A nuclear rotor with a frozen quasiparticle at spin 21/2: bounds from sums of squares

A rigid core with rotational constants a_k = 3, 12, 4 carries a fixed angular momentum j = (0, 0, 13/2). Its energy is Σ a_k (S_k − j_k)², less the constant 169. On the 22 states of S = 21/2, with [S_x, S_y] = iS_z,
H = 3 S_x² + 12 S_y² + 4 S_z² − 52 S_z.
Bound the lowest eigenvalue E.

Bounds are rounded outwards (lower ones down, upper ones up). Gaps and percentages come from the printed numbers, unless stated otherwise.

A coherent state along the unit vector n has ⟨S_x²⟩ = 105 n_x² + 5.25, so ⟨H⟩ = 315 n_x² + 1260 n_y² + 420 n_z² − 546 n_z + 99.75. At n = (0, 0, 1), E ≤ −26.2. At the unrounded minimum the curvatures of ⟨H⟩/S are 32.00 and 212.0, so harmonic fluctuations would lower its −26.25 by (√212.0 − √32.00)²/4, to −46.07 (uncertified). With m the projection on the unrounded best n, the states m = 19/2 and 17/2 lie 122 and 237 above m = 21/2, and |⟨21/2|H|17/2⟩| ≈ 65.2. Mixing m ≥ 17/2 gives E ≤ −43.00, m ≥ 13/2 gives E ≤ −46.26, m ≥ 5/2 gives E ≤ −46.98 and m ≥ −11/2 gives E ≤ −46.99.

Berezin–Lieb. H is an integral over coherent-state projectors, which resolve the identity, of a function found by S_x → 11.5 n_x and S_x² → 11.5·12 n_x² − 5.75. So E is at least that function's minimum on the sphere. The function is 414 n_x² + 1656 n_y² + 552 n_z² − 598 n_z − 109.25. Adding −248.4 (n² − 1) and completing squares, E ≥ −109.25 + 248.4 − 299²/303.6 ≥ −155.4.

Real squares. Adding −1.6 times the Casimir S_x² + S_y² + S_z² = 120.75 gives H − 193.2 = 1.4 S_x² + 10.4 S_y² + 2.4 S_z² − 52 S_z. Completing each square, E ≥ 193.2 − 26²/2.4 ≥ −88.5. Equality would need the sharp values S_x = 0, S_y = 0 and S_z ≈ 10.8, against ΔS_x ΔS_y ≥ |⟨S_z⟩|/2 ≈ 5.4.

Complex squares are positive too, and bring in the commutators:
A = 1.36 S_x + 3.75 iS_y, A†A = 1.8496 S_x² + 14.0625 S_y² − 5.1 S_z,
B = 2.36 S_z − 24.125, B†B = 5.5696 S_z² − 113.87 S_z + 582.015625.
With −1.64 times the Casimir,
H − 198.03 = 1.36 S_x² + 10.36 S_y² + 2.36 S_z² − 52 S_z = A†A/1.36 + B†B/2.36 + r S_y² − 24.125²/2.36,
where r = 10.36 − 3.75²/1.36 ≈ 0.020 > 0. So E ≥ 198.03 − 24.125²/2.36 ≥ −48.59.

Diagonalization gives E ≤ −46.9977, which is about 20.7 below the best coherent state's −26.25. Gaps are shares of that 20.7. The ground state's unrounded moments give ⟨A†A/1.36⟩ ≈ 0.20, ⟨B†B/2.36⟩ ≈ 1.3 and ⟨r S_y²⟩ ≈ 0.041. The harmonic estimate is too high by 4.5%. The best sums of squares of polynomials of degree d in the spin give these bounds, beside the (uncertified) moments of their dual solutions. Each row has its own certificate, which isn't printed, so d = 1 can beat the rounded squares above.
d | operators | E ≥ | gap | ⟨S_x²⟩ | ⟨S_y²⟩ | ⟨S_z²⟩ | ⟨S_z⟩ | time
1 | 4 | −48.5495 | 7.5% | 14.14 | 1.85 | 104.76 | 10.24 | 30 ms
2 | 9 | −46.9982 | 0.0024% | 12.89 | 2.04 | 105.82 | 10.26 | 50 ms
exact | – | −46.9978 | – | 12.89 | 2.04 | 105.82 | 10.26 | –

For other spins, with the linear terms multiplied by S/10.5, the energy, that scale and each method's gap are below. The row S = 21/2 uses the figures above, and the others unrounded ones.
S | E ≤ | scale | Berezin–Lieb | real squares | d = 1 | d = 2
5/2 | 8.3 | 4.51 | 641% | 221% | 31% | 0.12%
5 | 4.2 | 9.55 | 562% | 207% | 16% | 0.014%
21/2 | −46.9 | 20.7 | 524% | 200% | 7.5% | 0.0024%
21 | −304.6 | 42.2 | 503% | 196% | 3.8% | ≤0.01%
42 | −1450.0 | 85.1 | 494% | 194% | 1.9% | ≤0.01%